Five spin-polarized electrons in a two-dimensional parabolic dot

N = 5 spin-polarized electrons have H = Σ½(pᵢ² + rᵢ²) + ΣV(rᵢⱼ) on ℝ², in oscillator units, with V = 2/r for each of ten pair distances r. The ratio of the oscillator length to the effective Bohr radius is thus 2. E is the ground-state energy.

Bounds are rounded outwards (lower ones down, upper ones up), and the constants in the tangent and Onsager bounds in the safe direction. Gaps come from the printed numbers.

Filling shells gives 1 × 1 + 2 × 2 + 2 × 3 = 11 for V = 0, of which 10 is internal. Keeping fractions x of the internal kinetic energy and y of the trap leaves 10√(xy).

Tangent: convexity in r² gives 1/r ≥ 3/(2 × 2.7) − r²/(2 × 2.7³). Over 10 pairs that uses 5 × 2/2.7³ ≤ 0.50806 of the trap, so E ≥ 1 + 10√0.49194 + 30/2.7, at least 19.12.

Pairs: give them 0.2 of the kinetic energy and 0.63 of the trap, as 0.4p²/5 + 0.63r²/10 + 2/r each. Its levels are certified to be at least 1.3291 in odd states. So E ≥ 1 + 10√(0.8 × 0.37) + 10 × 1.3291 ≥ 19.73. Giving them everything, as Hall and Post do, yields 19.26.

Onsager: centre a countercharge 5 on the centre of mass, ρ = 0, with surface density ∝ √(3.8² − ρ²). In the plane its potential is at least 3.75π(1 − ρ²/28.88)/3.8, and its self-energy is 7.5π/3.8. Spreading each electron on a sphere of radius 3.8/√15 costs at most √15/3.8. As field energy is positive, ΣV + 0.429399 × ½Σρᵢ² ≥ 2 × (9.3007 − 5.0961) up to rounding, so E ≥ 1 + 10√0.570601 + 8.4092, at least 16.96.

From above, average the C(3, 2) determinants of least quanta at internal frequency Ω. By relative quanta q, with 1/r in units of √(πΩ/2):
q | pairs | ⟨1/r⟩ | product
1 | 15/2 | 1/2 | 3.750
3 | 5/2 | 3/8 | 0.938
The sum is 4.688, so the energy is 1 + 5(Ω + 1/Ω) + 11.751√Ω, and Ω = 0.64 gives E ≤ 21.42.

Relative to the shift 21.42 − 11, the gaps are 22% for the tangent, 16% for pairs and 43% for Onsager, so 19.73 ≤ E ≤ 21.42.

For other N:
N | free | tangent point | tangent bound | radius | Onsager | Ω | upper
2 | 3 | 2.25 | 3.94 | 4.45 | 3.22 | 0.76 | 4.17
4 | 8 | 2.55 | 13.09 | 3.75 | 11.28 | 0.66 | 14.47
6 | 14 | 2.8 | 25.82 | 3.9 | 23.44 | 0.61 | 29.21
10 | 30 | 3.2 | 61.28 | 4.3 | 59.78 | 0.55 | 71.43